Lower bounds from spin-reflection positivity for an 11-site piece of the square lattice in the extended Hubbard model

The sites, with one orbital each, lie on a square grid:

 1   2   3   4
 5       6   7   8
 9  10  11

The 12 nearest-neighbour bonds are 1–2–3–4, 6–7–8, 9–10–11, 1–5, 3–6, 4–7, 5–9 and 6–11. The Hamiltonian is H = −t Σ hᵢⱼ + U Σ nᵢ↑nᵢ↓ + V Σ (nᵢ − 1)(nⱼ − 1), where hᵢⱼ = Σσ (c†ᵢσ cⱼσ + h.c.) hops along a bond. Here t = 1, U = 6 and V = 2 on the bonds, so energies are in units of t.

E(M) is the lowest energy of this finite lattice model with 11 electrons and Sᶻ = M, that is, with total spin at least M. We certify these energies and the spin gap.

Bounds are rounded outwards (lower ones down, upper ones up), unless marked ≈. Differences and percentages come from the printed numbers.

Sites 2, 4, 5, 6, 8 and 10 form one sublattice, against five in the other, and we start from half the difference, M = 1/2. Exchange particles and holes for the down spins, with a sign on one sublattice. A state becomes a 462×462 matrix W, indexed by the occupations a of six up electrons and b of six down holes. H acts as L(W) = TW + WT + D∘W, where T is the spinless hopping, ∘ multiplies entries, and D(a, b) = ½Σᵢⱼ Vᵢⱼ(aᵢ − bᵢ)(aⱼ − bⱼ) with Vᵢᵢ = 6. Moving one electron from site 1 to 2 costs D = 6 − 2 = 4. The matrix V has no eigenvalue below 1.19, so the cross term −a·Vb is minus a Gram matrix.

Replacing a Hermitian W by |W| can't raise that term and changes no other, so some lowest state has W₀ ⪰ 0 (Lieb). If W ≻ 0 and L(W) ⪰ eW, then E(1/2) tr(W₀W) = tr(W₀L(W)) ≥ e tr(W₀W). This matrix form of Barta's bound needs only 462×462 factorizations for 213,444 amplitudes. The one-electron levels are ±2.402, ±1.752, ±1.456, ±0.945, ±0.386 and 0. W = 1 has L(W) = 2T, so the lowest six give e ≈ 2×(−6.941) = −13.882. The best determinant found gives −5.28552 and a converged Lanczos vector −6.31335. Errors below are measured from the latter, as shares of the correlation energy between the two, 1.02783.

The matrix exp(−βT) is a projected spin-density-wave state, and multiplying its entries by exp(−gD), a Jastrow factor, keeps it positive. With tr W² = 1 and δ = 10⁻⁷ added to the diagonal, the largest e and the Rayleigh quotient bracket E(1/2) (a dash is below −100):

β | g = 0 | g = 0.05 | g = 0.1 | g = 0.2 | g = 0.3
0.3 | [−8.4, −4.9] | [−9.0, −4.5] | [−9.7, −4.0] | [−10.8, −2.9] | [−11.7, −2.1]
0.5 | [−19, −5.57] | [−8.1, −5.59] | [−8.0, −5.2] | [−9.5, −4.2] | [−10.6, −3.1]
0.7 | [−54, −5.2] | [−18, −5.78] | [−7.5, −5.84] | [−8.6, −5.1] | [−9.9, −3.9]
1.5 | [–, −3.3] | [−55, −4.8] | [−21, −5.72] | [−8.9, −6.07] | [−9.1, −5.2]
3 | [–, −2.2] | [−71, −4.0] | [−30, −5.1] | [−14.0, −5.95] | [−11.7, −5.51]
10 | [–, −1.9] | [−90, −3.6] | [−68, −4.7] | [−53, −5.69] | [−45, −5.44]

The best lower bound here, at β = 0.7 and g = 0.1, errs by 115%, and the best upper bound, at β = 1.5 and g = 0.2, by 24%. Lanczos vectors grown from W = 1 needn't be positive, so δ is tuned for their lower bounds.

steps | least eigenvalue of W | δ | E(1/2) ≥ | error | E(1/2) ≤ | error
4 | −0.02 | 0.1 | −9.29 | 290% | −5.451 | 84%
8 | −0.005 | 0.03 | −8.19 | 183% | −6.163 | 15%
12 | −0.002 | 0.03 | −8.31 | 194% | −6.274 | 3.8%
16 | −7×10⁻⁴ | 0.01 | −7.59 | 124% | −6.300 | 1.3%
24 | −2×10⁻⁴ | 0.003 | −7.37 | 103% | −6.31278 | 0.055%
32 | −10⁻⁵ | 0.001 | −6.66 | 34% | −6.31333 | 0.0019%

After 134 Lanczos steps, W's eigenvalues begin 0.668, 0.300, 0.246, 0.216 and 0.181. With δ = 10⁻⁹ it proves −6.31336 ≤ E(1/2) ≤ −6.31335, in 2.4 s. Other sectors go the same way.

M | size of W | free electrons | E(M) ≥ | E(M) ≤ | E(M) − E(M − 1)
1/2 | 462 | −13.882 | −6.3134 | −6.3133 | –
3/2 | 330 | −13.110 | −5.8704 | −5.8703 | [0.4429, 0.4431]
5/2 | 165 | −11.220 | −4.9080 | −4.9079 | [0.9623, 0.9625]
7/2 | 55 | −8.308 | −3.6195 | −3.6194 | [1.2884, 1.2886]
9/2 | 11 | −4.804 | −2.0993 | −2.0992 | [1.5201, 1.5203]
11/2 | 1 | 0.000 | 0.0000 | 0.0000 | [2.0992, 2.0993]

So the ground state is a doublet, and the lowest state of higher spin is 0.4429 to 0.4431 above it, against 0.772 for free electrons.